Bounds on the magnetization of the Kondo–Hubbard model on the strained honeycomb lattice at n = 1

Spin-½ electrons move on an infinite two-dimensional lattice with sites A and B in each cell. Each site i also has a localized spin ½, labelled i′. Each cell's bonds, with the far end's cell offset in brackets, are of two types:
  α (zigzag chains): B–A(1,0), B–A(0,1), with t = 1
  β (between chains): A–B, with t = 1.4
Each site has three bonds.

  H = −Σ_bonds t T_ij + Σ_sites [(U/2) q_i² + J_K S_i·S_i′],

with T_ij = Σ_σ (c†_iσ c_jσ + h.c.), q_i = n_i − 1 and S_i the spin at i. Here U = 1 and J_K = 1. There is n = 1 electron per site. Let m be twice the total Sᶻ per site, and e(m) the lowest energy per site at that m. How large can m be in a ground state, with and without a field term −b m?

Bounds are rounded outwards (lower ones down, upper ones up), and a tiny safety margin can shift even round values. Percentages come from the printed numbers, and the percentage of saturation is rounded up.

Lower bounds come from Anderson's argument. In a symmetry-averaged state equivalent terms have equal means, so one cell of H − 2bSᶻ has the same mean as any cluster operator h with the same total coefficient for each type of term. That mean is at least the lowest level of h over all particle numbers. All sites are equivalent. The coefficients are optimized on the sites A00 B00 A01, and then on A01 B01 A10 B10 A11, there with T_ij and S_i·S_j allowed on further pairs, in 5 s a point. Sites are named by position, so B10 is site B of cell (1,0). Upper bounds are from strips in matrix-product states of bond dimension up to 64. The gap between the two is given relative to the energy 0.800 that the lowest trial state gains over uncorrelated sites, filled at random so as to minimize just the on-site terms. These have energy −0.750.

At m = 1/2, with sites numbered from 1 as listed, the coefficients on three sites, at b = 0.01, round to
  h = −2 T_23 − 1.4 T_12 + 1.99 S_2·S_2′ + 0.01 S_3·S_3′ − 0.03 q_1² + 0.94 q_2² + 0.09 q_3² − 0.09 Sᶻ_1 − 0.13 Sᶻ_2 + 0.18 Sᶻ_3 − 0.04 Sᶻ_2′.
With 0, 1, 2, … electrons the lowest levels are about 0.98, −2.96, −4.531, −4.532, −4.531, −2.96, 0.98. The proved minimum gives e ≥ [−4.5325 + 0.01]/2 ≥ −2.262. A separate certificate, not shown, has less rounded coefficients, and its own minimum over all particle numbers gives −2.261.

At m = 3/2, the coefficients on three sites, at b = 3.34, round to
  h = −2 T_23 − 1.4 T_12 + 0.69 S_1·S_1′ + 0.64 S_2·S_2′ + 0.67 S_3·S_3′ + 0.06 q_1² + 0.69 q_2² + 0.25 q_3² − 2.9 Sᶻ_1 − 6.48 Sᶻ_2 − 3.98 Sᶻ_3 − 4.58 Sᶻ_1′ − 4.3 Sᶻ_2′ − 4.48 Sᶻ_3′.
The levels are about −5.68, −11.12, −12.74, −12.860, −12.74, −11.12, −5.68. The proved minimum gives e ≥ [−12.8601 + 3.34 × 3]/2 ≥ −1.421. A separate certificate with less rounded coefficients gives −1.419.

The table's other lower bounds, including all those on 5 sites, come from separate certificates that are not shown. Unless stated otherwise, what follows uses the better lower bound in each row. Full polarization is m = 2. Each certificate holds at every m, as a line of slope b below e(m).
m | lower bound, 3 sites | lower bound, 5 sites | upper bound | gap | the better bound's line
0 | −2.264 | −2.108 | −1.550 | 70% | −2.108
1/2 | −2.261 | −2.103 | −1.508 | 74% | −2.113 + 0.02m
1 | −2.225 | −2.059 | −1.483 | 72% | −2.387 + 0.328m
3/2 | −1.419 | −1.303 | −0.854 | 56% | −4.864 + 2.374m
The fully polarized state is a single product state, with e(2) = 0.25 exactly.

Without a field, no line may lie above a trial energy at the ground state's m. Here the state with m = 0 reaches −1.550, so m ≤ (−1.550 + 4.864)/2.374 ≤ 1.40. That is 70% of saturation at most. By convexity and spin reversal e(0) is the minimum, so full polarization costs at least 0.250 + 1.550 = 1.8 and at most 0.250 + 2.108 = 2.358 per site. To beat the state with m = 3/2, saturation needs b ≥ (0.250 + 0.854)/0.5 ≥ 2.208.

In a field, m minimizes e − bm. A line a + sm and a trial value Φ of e − bm then require a + (s − b)m ≤ Φ.
  At b = 0.5 the state with m = 1 reaches −1.983, so m ≤ (−1.983 + 4.864)/(2.374 − 0.5) ≤ 1.54.
  At b = 0.9 the state with m = 1 reaches −2.383, so m ≥ (−2.383 + 2.113)/(0.02 − 0.9) ≥ 0.30 and m ≤ (−2.383 + 4.864)/(2.374 − 0.9) ≤ 1.69.
  At b = 1.4 the state with m = 3/2 reaches −2.954, so m ≥ (−2.954 + 2.113)/(0.02 − 1.4) ≥ 0.60 and m ≤ (−2.954 + 4.864)/(2.374 − 1.4) ≤ 1.97.
  At b = 1.9 the state with m = 3/2 reaches −3.704, so m ≥ (−3.704 + 2.113)/(0.02 − 1.9) ≥ 0.84.

Convexity also brackets the field that holds a given m between chords (lower limits under 0.01 are left out):
  m = 1/2: b ≤ (−1.483 + 2.103)/0.5 ≤ 1.24
  m = 1: b ≤ (0.250 + 2.059) ≤ 2.31
  m = 3/2: b ≥ (−1.303 + 1.483)/0.5 ≥ 0.36 and b ≤ (0.250 + 1.303)/0.5 ≤ 3.11